Lehmann's bounds on two ¹T₂g levels of H₈⁶⁺ (cube, R = 3 bohr)

Two electrons move in the continuum around fixed nuclei: H(1), H(2), H(3) and H(4) go round the base of a cube of edge R, and H(5), H(6), H(7) and H(8) lie above them in that order, where R = 3. In atomic units Ĥ = h₁ + h₂ + 1/r₁₂, with h = −∇²/2 − 1/r_H(1) − 1/r_H(2) − 1/r_H(3) − 1/r_H(4) − 1/r_H(5) − 1/r_H(6) − 1/r_H(7) − 1/r_H(8). Energies omit the nuclear repulsion, 12·1/3 + 12·1/4.243 + 4·1/5.196 ≈ 7.598. The point group is Oh, with H(1) at (1.50, −1.50, 1.50) and the others placed by symmetry. In the sector ¹T₂g (transforming like xy), the levels are E₀ ≤ E₁ ≤ …, with each multiplet counted once. Enclose the lowest few together.

Energy bounds are rounded outwards (lower ones and ρ down, upper ones up), and certified gaps are rounded up. The height above E₀ and its percentage come from the printed bounds.

The states of h below −1.47 are counted by the eigenvalues above 1 of its Birman–Schwinger kernel. Expanding that in 1120 Sturmians, with a bound on the rest, shows that eigenvalue number 21 is at most 0.996, so there are only 20: 2×a₁g + 3×t₁u + t₂g + a₂u + eg + t₂u. Gaussian orbitals |i⟩ approximate those, and a₁g + t₁u more allow for correlation. Bounds on their residuals prove h ≥ Σ eᵢ|i⟩⟨i| − 1.47(1 − P), where P projects on all 24. These are the main ones used below, with their radius about the centre of charge and their e:

orbital | √⟨r²⟩ | e
1a₁g | 2.18 | −2.7838
1t₁u | 2.56 | −2.4898
1t₂g | 2.82 | −2.2314
1a₂u | 2.98 | −2.0071
2a₁g | 2.8 | −1.9579
1eg | 3.0 | −1.8666
2t₁u | 3.2 | −1.6176

Without repulsion a configuration has its bare energy, the sum of its e. A state with an electron outside P is only known to lie above −2.7838 − 1.47 = −4.2538, a ceiling on every bound from these orbitals. Bazley's projection restores part of the repulsion: by Cauchy–Schwarz, 1/r₁₂ is at least the operator that is (Q r₁₂ Q)⁻¹ on a set Q of configurations and 0 elsewhere, so that replacement lowers every level.

Alone in Q, a configuration is lifted by 1/⟨r₁₂⟩, which is less than its true ⟨1/r₁₂⟩, while the others stay at their bare energies. The lowest few are:

sector | configuration | bare | ⟨r₁₂⟩ | bare + 1/⟨r₁₂⟩ | ⟨1/r₁₂⟩
¹T₂g | 1a₁g 1t₂g | −2.7838 − 2.2314 = −5.0152 | 3.277 | −4.71 | 0.407
¹T₂g | (1t₁u)² | −2.4898 − 2.4898 = −4.9796 | 3.326 | −4.68 | 0.407
¹T₂g | 1t₁u 1a₂u | −2.4898 − 2.0071 = −4.4969 | 3.613 | −4.22 | 0.389
¹T₂g | (1t₂g)² | −2.2314 − 2.2314 = −4.4628 | 3.664 | −4.19 | 0.389
¹T₂g | 1t₂g 2a₁g | −2.2314 − 1.9579 = −4.1893 | 3.643 | −3.91 | 0.355
¹T₂g | 1t₁u 2t₁u | −2.4898 − 1.6176 = −4.1074 | 3.755 | −3.84 | 0.353
¹T₂g | 1t₂g 1eg | −2.2314 − 1.8666 = −4.0980 | 3.852 | −3.84 | 0.329

That projection supplies a ρ ≤ Eₙ. Take the lowest n Ritz functions ψ of K correlated Gaussians, with upper bounds λ and residuals r = (Ĥ − λ)ψ. If their matrix of (Ĥ − x)(Ĥ − ρ) has k negative eigenvalues, then at least k levels lie between x and ρ, so Eₙ₋ₖ > x. That is Lehmann's bound. Even with half its kinetic energy, h is certified to stay above −4.1. So with T the electrons' kinetic energy and any s > 0, Ĥ + c ≥ (T + s)/2 for c = 8.2 + s/2. Dividing the product by Ĥ + c gives a weighted bound, in which (ρ + c)μ takes the place of ‖r‖² when x is near λ, for a certified μ ≥ 2⟨r|(T + s)⁻¹|r⟩. For comparison, "one by one" estimates the gap from applying that to single functions from the top down, each taking as its ρ the better of the result for the level above and Bazley's bound on it.

¹T₂g has 3·1 (a₁g⊗t₂g) + 4·5/2 (t₁u⊗t₁u) + 4·1 (t₁u⊗a₂u) + 4·1 (t₁u⊗t₂u) + 1·2/2 (t₂g⊗t₂g) + 1·1 (t₂g⊗eg) + 1·2/2 (t₂u⊗t₂u) = 24 configurations. With Q made from the lowest orbitals:

orbitals | size of Q | E₀ ≥ | E₁ ≥ | E₂ ≥
4 | 1 | −5.0152 | −4.6790 | −4.4969
7 | 3 | −4.7644 | −4.5637 | −4.4969
8 | 4 | −4.7637 | −4.5615 | −4.2619
11 | 6 | −4.7600 | −4.5583 | −4.2616
20 | 17 | −4.7566 | −4.5495 | −4.2583
21 | 18 | −4.7565 | −4.5487 | −4.2583
24 | 24 | −4.7563 | −4.5485 | −4.2581

Take n = 2, ρ = −4.259, s = 2 and c = 9.2. In brackets is each Ritz value's gap to its weighted lower bound, with both rounded outwards:

K | λ₀ | λ₁ | seconds
2 | −4.666 (2.064) | −4.418 (1.326) | 0.4
4 | −4.716 (0.786) | −4.486 (0.668) | 1
8 | −4.742 (0.216) | −4.507 (0.381) | 3.0
16 | −4.7490 (0.0589) | −4.519 (0.130) | 8.8
32 | −4.7515 (0.0098) | −4.522 (0.036) | 28
64 | −4.7519 (0.0021) | −4.5230 (0.0051) | 110

At K = 64, the certified gaps compare with the estimates from the matrix's diagonal alone:

level | ‖r‖²/(ρ − λ) | unweighted gap | μ(ρ + c)/(ρ − λ) | weighted gap | one by one
E₀ | 0.0686/0.4929 ≈ 0.14 | 0.15 | 0.000205·4.941/0.4929 ≈ 0.0021 | 0.0021 | 0.0043
E₁ | 0.0556/0.2640 ≈ 0.21 | 0.22 | 0.000266·4.941/0.2640 ≈ 0.0050 | 0.0051 | 0.0050

level | leading configurations (uncertified) | best enclosure | height above E₀
E₀ | 1a₁g 1t₂g 55%, (1t₁u)² 44% | [−4.7540, −4.7519] | —
E₁ | (1t₁u)² 50%, 1a₁g 1t₂g 39% | [−4.5281, −4.5230] | [0.2238, 0.2310] (±1.6%)